Ground state of a quantum tree with six Dirichlet ends

The wires are AB, AD, BC, BE, CF, DG, EH, GI, GJ, IK, JL, JM, LN, AO, CO, DO, EO, IO, LO of length 1. On each, the Hamiltonian is −d²/dx². At an end marked O, ψ = 0. At the vertices A to N, ψ is continuous and its outgoing slopes add up to zero. Bound the lowest level λ₁.

Bounds are rounded outwards (lower ones down, upper ones up), and the tabulated energies are rounded up. Gaps come from the printed bounds.

The total length is 19, and cutting CF, EH, IK, JM or LN would isolate a part from O, so rearrangement onto an interval with one free end gives λ₁ ≥ π²/1444 ≥ 0.00683.

The torsion function w solves −w″ = 1. Its vertex values, named after the vertices, obey Σ(own − neighbour's)/ℓ = Σℓ/2, summed over a vertex's wires, of lengths ℓ:

6A − 2B − 2D = 3
−2A + 6B − 2C − 2E = 3
−2B + 6C − 2F = 3
−2A + 6D − 2G = 3
−2B + 6E − 2H = 3
−2C + 2F = 1
−2D + 6G − 2I − 2J = 3
−2E + 2H = 1
−2G + 6I − 2K = 3
−2G + 6J − 2L − 2M = 3
−2I + 2K = 1
−2J + 6L − 2N = 3
−2J + 2M = 1
−2L + 2N = 1

So (A, B, C, D, E, F, G, H, I, J, K, L, M, N) = (525, 658, 555, 578, 555, 668, 870, 668, 661, 1032, 774, 742, 1145, 855)/226.

wire | ℓ | w, with x from the first end | maximum | ∫w | ∫w²
AB | 1 | 525/226 + 123x/113 − x²/2 | 2.912 at B | 2.7006 | 7.323
AD | 1 | 525/226 + 83x/113 − x²/2 | 2.593 at x = 83/113 | 2.5236 | 6.375
BC | 1 | 329/113 + 5x/113 − x²/2 | 2.912 at x = 5/113 | 2.7670 | 7.675
BE | 1 | 329/113 + 5x/113 − x²/2 | 2.912 at x = 5/113 | 2.7670 | 7.675
CF | 1 | 555/226 + x − x²/2 | 2.956 at F | 2.7891 | 7.801
DG | 1 | 289/113 + 405x/226 − x²/2 | 3.850 at G | 3.2869 | 10.944
EH | 1 | 555/226 + x − x²/2 | 2.956 at H | 2.7891 | 7.801
GI | 1 | 435/113 − 48x/113 − x²/2 | 3.850 at G | 3.4705 | 12.117
GJ | 1 | 435/113 + 275x/226 − x²/2 | 4.566 at J | 4.2913 | 18.459
IK | 1 | 661/226 + x − x²/2 | 3.425 at K | 3.2581 | 10.638
JL | 1 | 516/113 − 177x/226 − x²/2 | 4.566 at J | 4.0081 | 16.204
JM | 1 | 516/113 + x − x²/2 | 5.066 at M | 4.8997 | 24.029
LN | 1 | 371/113 + x − x²/2 | 3.783 at N | 3.6165 | 13.101
AO | 1 | 525/226 − 206x/113 − x²/2 | 2.323 at A | 1.2448 | 2.001
CO | 1 | 555/226 − 221x/113 − x²/2 | 2.456 at C | 1.3112 | 2.223
DO | 1 | 289/113 − 465x/226 − x²/2 | 2.558 at D | 1.3621 | 2.402
EO | 1 | 555/226 − 221x/113 − x²/2 | 2.456 at E | 1.3112 | 2.223
IO | 1 | 661/226 − 274x/113 − x²/2 | 2.925 at I | 1.5457 | 3.104
LO | 1 | 371/113 − 629x/226 − x²/2 | 3.283 at L | 1.7249 | 3.875

For a positive function, the least value of −w″/w is a lower bound (Barta), so λ₁ ≥ 1/max w ≥ 0.1973. As a trial state, w gives λ₁ ≤ ∫w/∫w² ≈ 51.667/165.97, at most 0.3114.

Grounding one more vertex (ψ = 0 there) gives a lowest level of at most λ₂. The new torsion function peaks at 85/18 for A, 49/10 for B, 5 for C, 91/22 for D, 5 for E, 5.035 for F, 73/26 for G, 5.035 for H, 4.066 for I, 2.873 for J, 193/42 for K, 35/12 for L, 2.910 for M and 4.010 for N. With G grounded it has A = 45/26, B = 34/13, C = 30/13, D = 14/13, E = 30/13, F = 73/26, H = 73/26, I = 1, J = 2, K = 3/2, L = 2, M = 5/2, N = 5/2 and peaks at F and at H, so Barta gives λ₂ ≥ 0.356.

With more digits, the energy of w is 51.6674/165.970 ≈ 0.311306, and its variance is 19/165.970 − 0.311306² ≈ 0.017567. Temple's bound is 0.311306 − 0.017567/(0.356 − 0.311306), which leaves nothing. Each further step solves −v″ = w and replaces w by v. The table gives its energy and variance, and Temple's bound both with λ₂ ≥ 0.356 and with λ₂ ≥ 0.445, which an exact count of levels proves.

step | upper | variance | lower, with 0.356 | with 0.445 | smaller gap/upper | time so far
1 | 0.3114 | 0.017567 | no bound | 0.1799 | 42% | <1 ms
2 | 0.2945 | 0.00180 | 0.2652 | 0.2825 | 4.1% | 3 ms
3 | 0.28801 | 0.00073 | 0.2772 | 0.2833 | 1.6% | 5 ms
4 | 0.2853 | 0.00030 | 0.2810 | 0.2834 | 0.67% | 8 ms

With the bound on λ₂ at 1.56 times the last energy, this converges slowly. On a wire of length ℓ, a solution of energy k² is fixed by its end values, which allows an exact count. The number of levels below k² is Σ⌊kℓ/π⌋ plus the number of negative Gaussian pivots of the vertex matrix with diagonal Σ cot kℓ and off-diagonals −1/sin kℓ.

Here every kℓ is below π, so only the pivots count.

k | pivots, A to N | count
0.5323 | 5.09, 4.33, 4.20, 4.17, 3.96, 0.718, 4.14, 0.648, 4.15, 3.93, 0.711, 4.04, 0.363, 0.0011 | 0
0.5324 | 5.09, 4.33, 4.20, 4.17, 3.96, 0.718, 4.14, 0.648, 4.15, 3.93, 0.711, 4.03, 0.362, −0.00038 | 1

The count alone gives 0.28334 ≤ λ₁ ≤ 0.28345. The iteration's best lower bound is sharper, so in all 0.2834 ≤ λ₁ ≤ 0.28345.